Is there a gap in a qutrit chain with the moves 10 ↔ 21 and 12 ↔ 20?

Each site of an infinite chain has the states |0⟩, |1⟩, |2⟩, and H = Σhᵢ, where hᵢ acts on 2 consecutive sites as P₁ + P₂ + (1/2)P₃, with orthogonal projectors on
P₁: 2|10⟩ − 3|21⟩
P₂: 2|12⟩ − 3|20⟩
P₃: the span of |01⟩, |02⟩, |22⟩
Bound Δ, the infimum of the positive spectrum over all finite defects and domain walls between zero-energy states.

All bounds are rounded outwards (lower ones down, upper ones up). The percentage width comes from the printed bounds, as does the percentage after “at least”, which is rounded down.

Up to period 3, the repeating patterns on which no term acts are 0 and 1.

Upper bounds. H maps a finite defect in such patterns only to other shapes and positions of it, and any positive level among these is at least Δ (z is the Bloch phase per step, tried at ±1). A search of hundreds of defects for low levels gave these examples:
- …000 2 111… and …000 10 111… form a closed class, which stays in place. On it 26H = [[31,−12], [−12,34]]. Here the lowest level is (65 − 3√65)/52 ≤ 0.7849.
- …000 111… cannot move. On it H = 1/2.
- …111 2 000… only hops, in steps of 1. On it 13H = 13 − 6z − 6z⁻¹. At z = 1 this is 1/13.

On 3 sites, h₁+h₂ splits the strings on which it acts into connected classes:
001 (and 2 more with this spectrum): 1/2
010 021 (and 2 more with this spectrum): [[21,−12], [−12,31]]/26, eigenvalues 1/2, 3/2
022 (and 1 more with this spectrum): 1
100 210 221 (and 1 more with this spectrum): [[8,−12,0], [−12,26,−12], [0,−12,31]]/26, characteristic polynomial 338x³ − 845x² + 487x − 16, eigenvalues 0.0349, 0.827, 1.64
101 211: [[21,−12], [−12,18]]/26, characteristic polynomial 26x² − 39x + 9, eigenvalues (39 − 3√65)/52, (39 + 3√65)/52
102 212 220: [[21,−12,0], [−12,26,−12], [0,−12,31]]/26, characteristic polynomial (x − 1)(676x² − 1352x + 363), eigenvalues (26 − √313)/26, 1, (26 + √313)/26
112 120 200: [[4,−6,0], [−6,13,−6], [0,−6,9]]/13, eigenvalues 0, 7/13, 19/13

Lower bounds. Let εₘ be the least nonzero level of m consecutive terms with open ends. Terms more than 1 apart commute, so their products are ≥ 0, and ‖h‖ ≤ 1. Squaring the block and adding its translates, as Knabe did, then gives Δ ≥ (mεₘ − 1)/(m − 1), which no length below makes positive. More flexibly, a semidefinite program makes Σᵢⱼhᵢhⱼ/(m − |i − j|) − γΣhᵢ/m + Y⊗1 − 1⊗Y ≥ 0 on the block, where Y acts on the excited states of m − 1 terms, within each class of strings that they connect. Over all translates Y cancels and only distant products are missing, so H² ≥ γH and Δ ≥ γ.
m | largest matrix | εₘ ≥ | in the class of | unknowns in Y | γ | seconds
2 | 3 | 0.0349 | 100 | 5 | fails (≈ −0.24) | 0.03
3 | 5 | 0.0393 | 1110 | 38 | 0.0553 | 0.1
4 | 8 | 0.0398 | 11110 | 169 | 0.0745 | 0.4
5 | 13 | 0.0399 | 111110 | 728 | 0.0769162 | 1
6 | 21 | 0.0399 | 1111110 | – | not run | 0.3
7 | 34 | 0.0399 | 11111110 | – | not run | 0.8
8 | 55 | 0.0399 | 111111110 | – | not run | 2

What mattered at m = 5. Each version of that inequality is limited by a worst block state (uncertified), whose products at distance 0, 1, … add up to about the best γ, in units of its energy. With Y = 0 it has ≈0, <1, 4, 44, 52% of its energy on successive terms, whereas Y forces equal shares.
version | % of its energy in the leading parts of h | products by distance | γ
Y = 0 | P₂: 48, P₃: 40, P₁: 12 | 0.801, −1.001, 0.071, 0.007, 0.001 | none
no products beyond distance 1 | P₁: 41, P₃: 32, P₂: 27 | 0.839, −0.930 | none
full | P₁: 42, P₃: 32, P₂: 26 | 0.8399, −0.8855, 0.1102, 0.0110, 0.0014 | 0.0769162

So 0.0769162 ≤ Δ ≤ 1/13, a width of 0.0089% of the upper bound. The level ε₈ ≤ 0.0400, with ≈0, ≈0, ≈0, <1, 1, 5, 41, 53% of its energy on successive terms, lies at least 47% below Δ: the ends put it inside the bulk gap.